A ground-state mean from energy bounds: the Ising model in a tilted field on an infinite decorated chain of three sites per cell

Each site has a spin ½ with Pauli matrices X, Y, Z, and a string is a product of these. H is the sum of h over all shifts of the site numbers by multiples of 3. Its ground-state energy is e₀ for each copy of h. Enclose ⟨O⟩ in any ground state that those shifts leave unchanged, for
  (a) h = −Z₁Z₂ − 2Z₁Z₄ − 3Z₂Z₃ − 2X₁ − 2X₂ − 4X₃ − Z₁ − 2Z₂ − Z₃
    O = Z₁Z₂ + Z₁Z₄ + Z₂Z₃
  (b) h = −3Z₁Z₂ − 2Z₁Z₄ − 3Z₂Z₃ − X₁ − X₂ − 4X₃ − 2Z₁ − Z₂ − 2Z₃
    O = X₁ + X₂ + X₃
  (c) h = −Z₁Z₂ − Z₁Z₄ − Z₂Z₃ − 3X₁ − X₂ − 3X₃ − Z₁ − Z₂ − 2Z₃
    O = Z₁Z₂ + Z₁Z₄ + Z₂Z₃

Bounds are rounded outwards (lower ones down, upper ones up). Percentages come from the rounded numbers as printed.

(a) For an upper bound, take these blocks side by side (unnormalized, with Z = 1 on ↑), repeated every three sites:
  6|↑⟩ + |↓⟩ on site 1, with ⟨X₁⟩ = 12/37, ⟨Z₁⟩ = 35/37
  5|↑↑⟩ + 2|↑↓⟩ + |↓↑⟩ + |↓↓⟩ on sites 2 and 3, with ⟨X₂⟩ = 14/31, ⟨Z₂⟩ = 27/31, ⟨X₃⟩ = 22/31, ⟨Z₃⟩ = ⟨Z₂Z₃⟩ = 21/31
A term's mean is the product of its parts' means in the blocks. This gives ⟨h⟩ = −(35/37)·(27/31) − 2·(35/37)·(35/37) − 3·(21/31) − 2·(12/37) − 2·(14/31) − 4·(22/31) − 35/37 − 2·(27/31) − 21/31 ≤ −12.4016.

From here on, consider only states that H's shifts leave unchanged, so that a string and its shifts have the same mean. If K = h + λO has ⟨K⟩ ≥ L in every such state, then in a ground state λ⟨O⟩ is at least L minus the trial energy.

For λ = 1, K = −Z₁Z₄ − 2Z₂Z₃ − 2X₁ − 2X₂ − 4X₃ − Z₁ − 2Z₂ − Z₃. On any set of mutually anticommuting strings P, Σ⟨P⟩² ≤ 1, because the operator Σ⟨P⟩P has the mean Σ⟨P⟩² and squares to that same number. These inequalities can be added with weights. The weighted sets
  3 × {X₁, Z₁}
  6 × {X₂, Z₂}
  4 × {X₃, Z₃}
  7 × {Z₂Z₃, X₃}
  3 × {Z₁Z₄, X₁}
add up to 3⟨Z₁Z₄⟩² + 7⟨Z₂Z₃⟩² + 6⟨X₁⟩² + 6⟨X₂⟩² + 11⟨X₃⟩² + 3⟨Z₁⟩² + 6⟨Z₂⟩² + 4⟨Z₃⟩² ≤ 23. By Cauchy–Schwarz, with each squared coupling divided by its coefficient in that sum,
  ⟨K⟩² ≤ 23·(1/3 + 4/7 + 4/6 + 4/6 + 16/11 + 1/3 + 4/6 + 1/4) = 105041/924,
so ⟨O⟩ ≥ (−√(105041/924) + 12.4016) ≥ 1.739.

For λ = −3, K = −4Z₁Z₂ − 5Z₁Z₄ − 6Z₂Z₃ − 2X₁ − 2X₂ − 4X₃ − Z₁ − 2Z₂ − Z₃. The weighted sets
  1 × {X₁, Z₁}
  2 × {X₂, Z₂}
  4 × {Z₁Z₂, X₂}
  1 × {X₃, Z₃}
  7 × {Z₂Z₃, X₃}
  5 × {Z₁Z₄, X₁}
add up to 4⟨Z₁Z₂⟩² + 5⟨Z₁Z₄⟩² + 7⟨Z₂Z₃⟩² + 6⟨X₁⟩² + 6⟨X₂⟩² + 8⟨X₃⟩² + ⟨Z₁⟩² + 2⟨Z₂⟩² + ⟨Z₃⟩² ≤ 20. By Cauchy–Schwarz,
  ⟨K⟩² ≤ 20·(16/4 + 25/5 + 36/7 + 4/6 + 4/6 + 16/8 + 1 + 4/2 + 1) = 9020/21,
so ⟨O⟩ ≤ (√(9020/21) − 12.4016)/3 ≤ 2.775.

Hence 1.739 ≤ ⟨O⟩ ≤ 2.775, which is 17% of [−3, 3]. Numerically (uncertified, on a ring of 12 sites) ⟨O⟩ ≈ 2.382.

(b) For an upper bound, take the state, repeated every three sites:
  3|↑↑↑⟩ + |↑↑↓⟩ on sites 1, 2 and 3, with ⟨X₁⟩ = ⟨X₂⟩ = 0, ⟨Z₁⟩ = ⟨Z₂⟩ = ⟨Z₁Z₂⟩ = 1, ⟨X₃⟩ = 3/5, ⟨Z₃⟩ = ⟨Z₂Z₃⟩ = 4/5
This gives ⟨h⟩ = −3 − 2 − 3·(4/5) − 4·(3/5) − 2 − 1 − 2·(4/5) = −72/5 = −14.4.

For λ = 1, K = −3Z₁Z₂ − 2Z₁Z₄ − 3Z₂Z₃ − 3X₃ − 2Z₁ − Z₂ − 2Z₃. The weighted sets
  4 × {Z₁}
  2 × {Z₂}
  6 × {Z₁Z₂}
  5 × {X₃, Z₃}
  7 × {Z₂Z₃, X₃}
  4 × {Z₁Z₄}
add up to 6⟨Z₁Z₂⟩² + 4⟨Z₁Z₄⟩² + 7⟨Z₂Z₃⟩² + 12⟨X₃⟩² + 4⟨Z₁⟩² + 2⟨Z₂⟩² + 5⟨Z₃⟩² ≤ 28. By Cauchy–Schwarz,
  ⟨K⟩² ≤ 28·(9/6 + 4/4 + 9/7 + 9/12 + 4/4 + 1/2 + 4/5) = 957/5,
so ⟨O⟩ ≥ (−√(957/5) + 14.4) ≥ 0.565.

For λ = −1, K = −3Z₁Z₂ − 2Z₁Z₄ − 3Z₂Z₃ − 2X₁ − 2X₂ − 5X₃ − 2Z₁ − Z₂ − 2Z₃. The weighted sets
  4 × {X₁, Z₁}
  2 × {X₂, Z₂}
  6 × {Z₁Z₂, X₂}
  5 × {X₃, Z₃}
  8 × {Z₂Z₃, X₃}
  4 × {Z₁Z₄, X₁}
add up to 6⟨Z₁Z₂⟩² + 4⟨Z₁Z₄⟩² + 8⟨Z₂Z₃⟩² + 8⟨X₁⟩² + 8⟨X₂⟩² + 13⟨X₃⟩² + 4⟨Z₁⟩² + 2⟨Z₂⟩² + 5⟨Z₃⟩² ≤ 29. By Cauchy–Schwarz,
  ⟨K⟩² ≤ 29·(9/6 + 4/4 + 9/8 + 4/8 + 4/8 + 25/13 + 4/4 + 1/2 + 4/5) = 133429/520,
so ⟨O⟩ ≤ (√(133429/520) − 14.4) ≤ 1.619.

Hence 0.565 ≤ ⟨O⟩ ≤ 1.619, which is 18% of [−3, 3]. Numerically ⟨O⟩ ≈ 0.909.

(c) For an upper bound, take these blocks side by side, repeated every three sites:
  3|↑⟩ + |↓⟩ on site 1, with ⟨X₁⟩ = 3/5, ⟨Z₁⟩ = 4/5
  5|↑⟩ + |↓⟩ on site 2, with ⟨X₂⟩ = 5/13, ⟨Z₂⟩ = 12/13
  5|↑⟩ + 2|↓⟩ on site 3, with ⟨X₃⟩ = 20/29, ⟨Z₃⟩ = 21/29
This gives ⟨h⟩ = −(4/5)·(12/13) − (4/5)·(4/5) − (12/13)·(21/29) − 3·(3/5) − 5/13 − 3·(20/29) − 4/5 − 12/13 − 2·(21/29) ≤ −9.4718.

For λ = 1, K = −3X₁ − X₂ − 3X₃ − Z₁ − Z₂ − 2Z₃. The weighted sets
  7 × {X₁, Z₁}
  3 × {X₂, Z₂}
  8 × {X₃, Z₃}
add up to 7⟨X₁⟩² + 3⟨X₂⟩² + 8⟨X₃⟩² + 7⟨Z₁⟩² + 3⟨Z₂⟩² + 8⟨Z₃⟩² ≤ 18. By Cauchy–Schwarz,
  ⟨K⟩² ≤ 18·(9/7 + 1/3 + 9/8 + 1/7 + 1/3 + 4/8) = 1875/28,
so ⟨O⟩ ≥ (−√(1875/28) + 9.4718) ≥ 1.288.

For λ = −2, K = −3Z₁Z₂ − 3Z₁Z₄ − 3Z₂Z₃ − 3X₁ − X₂ − 3X₃ − Z₁ − Z₂ − 2Z₃. The weighted sets
  1 × {X₁, Z₁}
  1 × {X₂, Z₂}
  2 × {Z₁Z₂, X₁}
  1 × {Z₁Z₂, X₂}
  2 × {X₃, Z₃}
  3 × {Z₂Z₃, X₃}
  3 × {Z₁Z₄, X₁}
add up to 3⟨Z₁Z₂⟩² + 3⟨Z₁Z₄⟩² + 3⟨Z₂Z₃⟩² + 6⟨X₁⟩² + 2⟨X₂⟩² + 5⟨X₃⟩² + ⟨Z₁⟩² + ⟨Z₂⟩² + 2⟨Z₃⟩² ≤ 13. By Cauchy–Schwarz,
  ⟨K⟩² ≤ 13·(9/3 + 9/3 + 9/3 + 9/6 + 1/2 + 9/5 + 1 + 1 + 4/2) = 1092/5,
so ⟨O⟩ ≤ (√(1092/5) − 9.4718)/2 ≤ 2.654.

Hence 1.288 ≤ ⟨O⟩ ≤ 2.654, which is 23% of [−3, 3]. Numerically ⟨O⟩ ≈ 1.904.